A particle on a graph of five sites and five bonds with one lead

A particle hops with amplitude −1 along the bonds 1–2, 2–3, 2–4, 2–5, 4–5, and along semi-infinite chains: one at site 3. The graph's sites have energies ε, and the chains' sites 0. Is the bottom of the spectrum, E₀, a bound state below the band edge −2?
  (a) ε = (0, 0, 0, 1, 0)
  (b) ε = (0, 1, −1, 0, −1)
  (c) ε = (1, 0, 0, 0, 0)
  (d) ε = (0, 1, 1, 1, 1)

Bounds are rounded outwards (lower ones down, upper ones up). Percentages come from the rounded numbers as printed.

(a) No hopping is positive, so for any positive ψ, H minus the ratios Hψ/ψ is a sum of squares. The least ratio is therefore a lower bound, even if ψ is not normalizable. Let ψ change by a factor x with each step out along a chain, where the ratio is then −x − 1/x. With x = 3/5 and ψ = (11, 25, 15, 13, 17), Hψ on the graph is
  −25, −11 − 15 − 13 − 17 = −56, −25 − 9 = −34, 13 − 25 − 17 = −29, −25 − 13 = −38
The least ratio is −25/11 there and −34/15 outside, so E₀ ≥ −25/11 ≥ −2.2728.

For an upper bound, take x = 3/5 and ψ = (3, 6, 4, 3, 4). A chain at site i has the amplitudes ψᵢx, ψᵢx², …, which add ψᵢ²x²/(1 − x²) to the squared norm and −2ψᵢ²x/(1 − x²) to the energy. Over the chains Σψᵢ² = 16, so ⟨H⟩ = [−2(18 + 24 + 18 + 24 + 12) + 9 − 16·(15/8)]/[86 + 16·(9/16)] = −213/95 ≤ −2.2421. As that is below −2, the particle binds.

Hence −2.2728 ≤ E₀ ≤ −2.2421, a gap of 13% of the trial state's binding energy (2.2421 − 2 = 0.2421). Numerically (uncertified) E₀ ≈ −2.2469, so the lower bound has 84% of the slack.

(b) With x = 1/2 and ψ = (7, 17, 17, 15, 21), Hψ is
  −17, 17 − 7 − 17 − 15 − 21 = −43, −17 − 17 − 17/2 = −85/2, −17 − 21 = −38, −21 − 17 − 15 = −53
The least ratio is −38/15 there and −5/2 outside, so E₀ ≥ −38/15 ≥ −2.5334.

For an upper bound, take x = 1/2 and ψ = (3, 7, 7, 6, 9). Over the chains Σψᵢ² = 49, so ⟨H⟩ = [−2(21 + 49 + 42 + 63 + 54) + 49 − 49 − 81 − 49·(4/3)]/[224 + 49·(1/3)] = −259/103 ≤ −2.5145. As that is below −2, the particle binds.

Hence −2.5334 ≤ E₀ ≤ −2.5145, a gap of 3.7% of the trial state's binding energy (2.5145 − 2 = 0.5145). Numerically E₀ ≈ −2.5168, so the lower bound has 88% of the slack.

(c) With x = 4/7 and ψ = (7, 23, 13, 17, 17), Hψ is
  7 − 23 = −16, −7 − 13 − 17 − 17 = −54, −23 − 52/7 = −213/7, −23 − 17 = −40, −23 − 17 = −40
The least ratio is −40/17 there and −65/28 outside, so E₀ ≥ −40/17 ≥ −2.3530.

For an upper bound, take x = 4/7 and ψ = (2, 7, 4, 5, 5). Over the chains Σψᵢ² = 16, so ⟨H⟩ = [−2(14 + 28 + 35 + 35 + 25) + 4 − 16·(56/33)]/[119 + 16·(16/33)] = −9806/4183 ≤ −2.3442. As that is below −2, the particle binds.

Hence −2.3530 ≤ E₀ ≤ −2.3442, a gap of 2.6% of the trial state's binding energy (2.3442 − 2 = 0.3442). Numerically E₀ ≈ −2.34548, so the lower bound has 85% of the slack.

(d) With x = 1 and ψ = (2, 3, 2, 2, 2), Hψ is
  −3, 3 − 2 − 2 − 2 − 2 = −5, 2 − 3 − 2 = −3, 2 − 3 − 2 = −3, 2 − 3 − 2 = −3
The least ratio is −5/3 there and −2 outside, so E₀ ≥ −2. So nothing binds below the band. Long waves on a chain approach −2, so E₀ = −2.